Where are the electrons of Bk³⁸⁺?

The berkelium ion Bk³⁸⁺ has 59 electrons and a fixed nucleus, with H = Σᵢ(−½∇ᵢ² − 97/rᵢ) + W (continuum, nonrelativistic, atomic units), where W sums 1/rᵢⱼ over 1711 pairs. Let n count the electrons within R of the nucleus. Bound ⟨n⟩ in an exact ground state, of energy E, for R = 0.021, 0.07, 0.18, 0.33 and 0.55 bohr.

Bounds are rounded outwards (lower ones down, upper ones up). The gap and percentages come from the printed numbers.

The Hartree–Fock determinant [Kr] 4d¹⁰ 4f¹³ ²F° gives E ≤ −28375. So for any number t, a lower bound L on H + tn gives, in the ground state, t⟨n⟩ ≥ L − E ≥ L + 28375. Smearing the 59 electrons to Gaussians of width s lowers their repulsion, and their difference from a screening charge (charges q shaped like exp(−r²/a²)) has a positive Coulomb energy. Dropping that square gives Onsager's inequality W ≥ Σᵢu(rᵢ) − D, with u(r) = maxₛ[Σq erf(r/√(a² + s²))/r − 1/(√(2π)s)] and D = ΣΣqq′/√(π(a² + a′²)). That leaves independent electrons, whose lowest levels we add up. At t = 0, (q, a) = (1.7, 0.015), (5, 0.041), (15.7, 0.1), (36.5, 0.27) gives D ≤ 7867.83 (the unrounded sum of self-energies near 76.9, 243, 983, 1968 and cross terms near 220, 298, 259, 820, 754, 2246). At a few radii, with one term for each Gaussian and the smeared electron's self-energy last, adding the terms as rounded:

r | best s | u(r) | screened charge 97 − ru
0.01 | 0.011 | 94 + 130 + 176 + 152 − 36 = 516 | 91.8
0.02 | 0.013 | 72 + 122 + 173 + 152 − 31 = 488 | 87.2
0.05 | 0.022 | 33.7 + 87.1 + 160.2 + 150.3 − 18.1 = 413.2 | 76.3
0.1 | 0.035 | 17.0 + 49.6 + 128.4 + 144.7 − 11.4 = 328.3 | 64.2
0.2 | 0.061 | 8.5 + 25.0 + 77.3 + 126.5 − 6.5 = 230.8 | 50.8
0.5 | 0.16 | 3.40 + 10.00 + 31.39 + 71.23 − 2.49 = 113.53 | 40.2
1 | 0.40 | 1.70 + 5.00 + 15.69 + 36.38 − 1.00 = 57.77 | 39.2

Lower bounds on the filled levels of −½∇² − 97/r + u are 1s² −4204.01, 2s² −783.65, 2p⁶ −763.43, 3s² −238.60, 3p⁶ −228.15, 3d¹⁰ −208.08, 4s² −95.59, 4p⁶ −90.56, 4d¹⁰ −81.04, 4f¹³ −67.92, so E ≥ −20910.70 − 7867.83 ≥ −28779. That gap, 404 or 1.4% of the upper bound's size, gets divided by t, so t can't be small, while a large t distorts the atom.

The term tn is a barrier of radius R for t > 0, which bounds the count from below, and a well for t < 0, which bounds it from above. The screening is refitted each time. The table has the best t tried from a round series, and, if that gives information, a smaller and a larger one.

R | t | L | count
0.021 | 1000 | −26833 | ≥ 1.5
0.021 | 2000 | −25096 | ≥ 1.6
0.021 | 5000 | −21487 | ≥ 1.3
0.021 | −700 | −30276 | ≤ 2.8
0.021 | −1500 | −32146 | ≤ 2.6
0.021 | −3000 | −36258 | ≤ 2.7
0.07 | 200 | −26869 | ≥ 7.5
0.07 | 500 | −24384 | ≥ 7.9
0.07 | 1000 | −21544 | ≥ 6.8
0.07 | −150 | −30350 | ≤ 13.2
0.07 | −300 | −32057 | ≤ 12.3
0.07 | −700 | −37401 | ≤ 12.9
0.18 | 70 | −26918 | ≥ 20.8
0.18 | 150 | −25022 | ≥ 22.3
0.18 | 300 | −22420 | ≥ 19.8
0.18 | −50 | −30224 | ≤ 37.0
0.18 | −100 | −31788 | ≤ 34.2
0.18 | −200 | −35342 | ≤ 34.9
0.33 | 30 | −27476 | ≥ 29.9
0.33 | 70 | −26000 | ≥ 33.9
0.33 | 150 | −23515 | ≥ 32.4
0.33 | −50 | −31266 | ≤ 57.9
0.33 | −100 | −33965 | ≤ 55.9
0.33 | −200 | −39601 | ≤ 56.2
0.55 | 20 | −27624 | ≥ 37.5
0.55 | 50 | −26046 | ≥ 46.5
0.55 | 100 | −24080 | ≥ 42.9
0.55 | −1000 | −87707 | ≤ 59.4 (no information)

For the barrier of height 2000 and radius 0.021, (q, a) = (1.3, 0.016), (6.1, 0.045), (15.7, 0.11), (35.8, 0.27) gives D ≤ 7733.23 and, per electron, the lower bounds 1s² −2824.55, 2p⁶ −700.59, 2s² −670.05, 3s² −213.01, 3p⁶ −211.51, 3d¹⁰ −209.31, 4s² −88.12, 4p⁶ −85.56, 4d¹⁰ −81.08, 4f¹³ −67.79, so H + tn ≥ −17362.59 − 7733.23 ≥ −25096. Hence ⟨n⟩ ≥ (−25096 + 28375)/2000 ≥ 1.6.

For the well of depth 1500 and radius 0.021, (q, a) = (1.8, 0.014), (5.5, 0.037), (14.8, 0.1), (36.5, 0.26) gives D ≤ 8113.46 and, per electron, the lower bounds 1s² −5381.04, 2p⁶ −851.36, 2s² −838.52, 3s² −249.43, 3p⁶ −248.12, 3d¹⁰ −204.89, 4s² −98.73, 4p⁶ −96.27, 4d¹⁰ −80.22, 4f¹³ −66.99, so H + tn ≥ −24031.91 − 8113.46 ≥ −32146. Hence ⟨n⟩ ≤ (−32146 + 28375)/(−1500) ≤ 2.6.

Taking the best rows, and that the count lies between 0 and 59:

R | subshells with ⟨r⟩ < R | determinant's count | certified count | enclosed charge 97 − ⟨n⟩
0.021 | 1s | 2.0 | 1.6 to 2.6 | 94.4 to 95.4
0.07 | 1s 2s 2p | 10.0 | 7.9 to 12.3 | 84.7 to 89.1
0.18 | 1s 2s 2p 3s 3p 3d | 27.5 | 22.3 to 34.2 | 62.8 to 74.7
0.33 | 1s 2s 2p 3s 3p 3d 4d 4f | 45.5 | 33.9 to 55.9 | 41.1 to 63.1
0.55 | 1s 2s 2p 3s 3p 3d 4s 4p 4d 4f | 58.0 | 46.5 to 59.0 | 38.0 to 50.5

The intervals span 50%, 44%, 43%, 48% and 22% of the determinant's counts. On average at most 12.5 electrons lie beyond 0.55 bohr.